Ising model on the hexagonal lattice of chains, with J₁, J₂, J₃, W and h

The infinite hexagonal lattice of chains consists of the integer points (x, y, z), with metric R² = 3x² + 3xy + 3y² + 2z². Each site has a spin σ = ±1, and H = Σ J σᵢσⱼ + Σ W σᵢσⱼσₖ − Σ h σᵢ, counting each pair once, with couplings labelled by symmetry class. W acts on every image of the right triangle (0,0,0), (1,0,0), (0,0,1) (12 per site).

class | R² | example | pairs per site
1 | 2 | (0,0,0) to (0,0,1) | 1
2 | 3 | (0,0,0) to (1,0,0) | 3
3 | 5 | (0,0,0) to (1,0,1) | 6

Bound the ground-state energy per site, E₀, for (J₁, J₂, J₃, W, h) = (10, −2, 3, −2, 16), (6, 3, 2, 2, 8) and (12, 8, 3, −5, 5).

With spatial averages M = ⟨σ⟩, C = ⟨σᵢσⱼ⟩ and T = ⟨σᵢσⱼσₖ⟩, the energy per site is E = J₁C₁ + 3J₂C₂ + 6J₃C₃ + 12WT − hM. An inequality that holds in every state of a small cluster can be averaged over all the cluster's symmetry images. That makes it a linear constraint on these moments in any configuration, periodic or not. Below, a, b, c, … are the values on a cluster's sites, in order, and brackets give the classes of their pairs. Each step adds a constraint that the last optimum violates, and minimizes E again. The steps were picked from a wider search, with the final certificate known.

For (10, −2, 3, −2, 16), E = −16M + 10C₁ − 6C₂ + 18C₃ − 24T. Term by term, E ≥ −74 at the moments (M, C₁, C₂, C₃, T) = (1, −1, 1, −1, 1).
On the pair a (0,0,0), b (1,0,1) [in class 3], L₁ = ⟨(1−a)(1−b)⟩ = 1 − 2M + C₃ ≥ 0. It was −2 at the last optimum; now linear programming gives E ≥ −58 at (0, −1, 1, −1, 1).
On the right triangle a (0,0,0), b (1,0,0), c (0,0,1) [ac in class 1; ab in 2; bc in 3; abc in T], L₂ = ⟨(1−a)(1+b)(1+c)⟩ = 1 + M − C₁ − C₂ + C₃ − T ≥ 0. It was −1; now E ≥ −52 at (0, −1, 0, −1, 1).
On the sites of L₂, L₃ = ⟨(1−a)(1−b)(1−c)⟩ = 1 − 3M + C₁ + C₂ + C₃ − T ≥ 0. It was −2; now E ≥ −40 at (0, −1, 1, 0, 1).
On (0,0,0), (1,0,0), (0,0,1) [ac in 1; ab in 2; bc in 3], ⟨(a−b+c)²⟩ = 3 + 2C₁ − 2C₂ − 2C₃ ≥ 1, as the sum is odd, so L₄ = 1 + C₁ − C₂ − C₃ ≥ 0. It was −1; now E ≥ −110/3 at (−1/3, −1, 1/3, −1/3, 1).
On (0,0,0), (0,0,1) [in class 1], L₅ = ⟨(1+a)(1+b)⟩ = 1 + 2M + C₁ ≥ 0. It was −2/3; now E ≥ −34 at (0, −1, 1, −1, 0).
The certificate is E + 34 = 12L₂ + 12L₃ + 6L₄ + 4L₅, in which no term is negative. From above, a search of periodic cells suggests σ = −1 only where z ≡ 0 mod 2 (2-site cell). Per cell 2 of 2, 0 of 6 and 12 of 12 pairs are antiparallel, which matches the optimum, so E₀ = −34.
Relative to the ordering energy (a uniformly random configuration’s energy minus this one’s), 34, the gap went 118%, 71%, 53%, 18%, 7.8%, 0, and dropping one constraint reopens it to 49% (L₂), 53% (L₃), 18% (L₄) or 7.8% (L₅). The simpler choice of σ = +1 everywhere has moments (1, 1, 1, 1, 1), so the certificate's nonzero term is L₅ = 4, and it lies 4·4 = 16 above the lower bound.

For (6, 3, 2, 2, 8), E = −8M + 6C₁ + 9C₂ + 12C₃ + 24T. With L₁ to L₅, E ≥ −47 at (−1/5, −3/5, −1, −1, −1).
On the sites of L₄, (a+b+c)² ≥ 1 gives L₆ = 1 + C₁ + C₂ + C₃ ≥ 0. It was −8/5; now E ≥ −39 at (0, 1, −1, −1, −1).
On (0,0,0), (0,1,0), (1,0,1) [ab in 2; ac, bc in 3], (a+b+c)² ≥ 1 gives L₇ = 1 + C₂ + 2C₃ ≥ 0. It was −2; now E ≥ −107/3 at (1/3, −1/3, −1/3, −1/3, −1).
On the tetrahedron a (0,0,0), b (0,1,0), c (0,0,1), d (1,0,1) [ac in 1; ab, cd in 2; ad, bc, bd in 3], ⟨(a+b+c+d−1)²⟩ = 5 − 8M + 2C₁ + 4C₂ + 6C₃ ≥ 1, so L₈ = 2 − 4M + C₁ + 2C₂ + 3C₃ ≥ 0. It was −4/3; now E ≥ −33 at (0, −1, 1, −1, −1).
On the rectangle a (0,0,0), b (1,0,0), c (0,0,1), d (1,0,1), add these lines, whose means follow the arrows:
  a + b + c + d → 4M
  2(ac + bd) → 4C₁
  2(ab + cd) → 4C₂
  2(ad + bc) → 4C₃
  3(abc + abd + acd + bcd) → 12T
Over 2⁴ states the least sum is −4, so L₉ = 1 + M + C₁ + C₂ + C₃ + 3T ≥ 0. It was −3; now E ≥ −23 at (1, 1, −1, 1, −1).
On (0,0,0), (1,0,0), (0,1,0) [all pairs in class 2], (a+b+c)² ≥ 1 gives L₁₀ = 1 + 3C₂ ≥ 0. It was −2; now E ≥ −21 at (1, 1/3, −1/3, 1, −1).
On the sites of L₅, L₁₁ = ⟨(1−a)(1−b)⟩ = 1 − 2M + C₁ ≥ 0. It was −2/3; now E ≥ −311/15 at (13/15, 11/15, −1/3, 11/15, −1).
On a (0,0,0), b (1,0,0), c (0,1,0), d (0,0,1), e (1,0,1), add:
  −(a + b + d + e) − 2c → −6M
  −(ad + be) → −2C₁
  ac + bc → 2C₂
  cd + ce → 2C₃
  3(acd + bce) + 2(abd + abe + ade + bde) → 14T
Over 2⁵ states the least sum is −6, so L₁₂ = 3 − 3M − C₁ + C₂ + C₃ + 7T ≥ 0. It was −104/15; now E ≥ −41/3 at (1/3, −1/3, 1/3, −1/3, −1/3).
The certificate is E + 41/3 = (31/18)L₁ + (23/18)L₈ + (95/18)L₉ + (11/18)L₁₁ + (7/6)L₁₂. Take σ = −1 only where 2x − 2y + 3z ≡ 0, 2 mod 6 (6-site cell). Per cell 4 of 6, 6 of 18 and 24 of 36 pairs are antiparallel, which matches the optimum, so E₀ = −41/3.
Relative to the ordering energy, 41/3, the gap went 244%, 185%, 161%, 141%, 68%, 54%, 52%, 0, and dropping one constraint reopens it to 5.2% (L₁), 2.4% (L₈), 66% (L₉) or 52% (L₁₂). Dropping just L₁₁ costs nothing. As M = 1/3 + (1/18)L₁ − (1/18)L₈ + (7/36)L₉ − (2/9)L₁₁ − (1/12)L₁₂, any configuration within ε of E₀ has 1/3 − (4/11)ε ≤ M ≤ 1/3 + (7/190)ε.

For (12, 8, 3, −5, 5), E = −5M + 12C₁ + 24C₂ + 18C₃ − 60T. With L₁ to L₁₂, E ≥ −229/3 at (−1/3, −1/3, −1/3, −1/3, 1).
On the sites of L₉, add:
  −(a + b + c + d) → −4M
  2(ac + bd) → 4C₁
  2(ab + cd) → 4C₂
  2(ad + bc) → 4C₃
  −3(abc + abd + acd + bcd) → −12T
Over 2⁴ states the least sum is −4, so L₁₃ = 1 − M + C₁ + C₂ + C₃ − 3T ≥ 0. It was −8/3; now E ≥ −355/9 at (−7/9, 5/9, −1/3, 1, 1).
On (0,0,0), (1,0,0) [in class 2], L₁₄ = ⟨(1+a)(1+b)⟩ = 1 + 2M + C₂ ≥ 0. It was −8/9; now E ≥ −109/3 at (−1/3, 1, −1/3, 1, 1).
On the sites of L₁₂, add:
  2c + a + b + d + e → 6M
  −(ad + be) → −2C₁
  ac + bc → 2C₂
  cd + ce → 2C₃
  −2(abd + abe + ade + bde) − 3(acd + bce) → −14T
Over 2⁵ states the least sum is −6, so L₁₅ = 3 + 3M − C₁ + C₂ + C₃ − 7T ≥ 0. It was −16/3; now E ≥ −377/15 at (−1/3, −1/15, −1/3, −1/3, 1/5).
On the tetrahedron a (0,0,0), b (1,0,0), c (0,1,0), d (0,0,1), add:
  b + c → 2M
  2bc + ab + ac → 4C₂
  bd + cd → 2C₃
  −(abd + acd) → −2T
Over 2⁴ states the least sum is −2, so L₁₆ = 1 + M + 2C₂ + C₃ − T ≥ 0. It was −8/15; now E ≥ −73/3 at (−1/3, −1/3, −1/3, 1/3, 1/3).
The certificate is E + 73/3 = (1/4)L₅ + (35/24)L₁₀ + (225/16)L₁₃ + (37/16)L₁₅ + (13/8)L₁₆. Take σ = +1 only where x − y − z ≡ 0 mod 3 (3-site cell). Per cell 2 of 3, 6 of 9 and 6 of 18 pairs are antiparallel, which matches the optimum, so E₀ = −73/3.
Relative to the ordering energy, 73/3, the gap went 214%, 62%, 49%, 3.3%, 0, and dropping one constraint reopens it to 8.9% (L₁₀), 70% (L₁₃), 49% (L₁₅) or 3.3% (L₁₆). Dropping just L₅ costs nothing. The simpler choice of σ = −1 only where y + z ≡ 0 mod 2 (2-site cell) has moments (0, −1, −1/3, 1/3, 0), so the certificate's nonzero terms are L₁₅ = 4 and L₁₆ = 2/3, and it lies (37/16)·4 + (13/8)·(2/3) = 31/3 above the lower bound.

The searches whose results were kept took 2 s.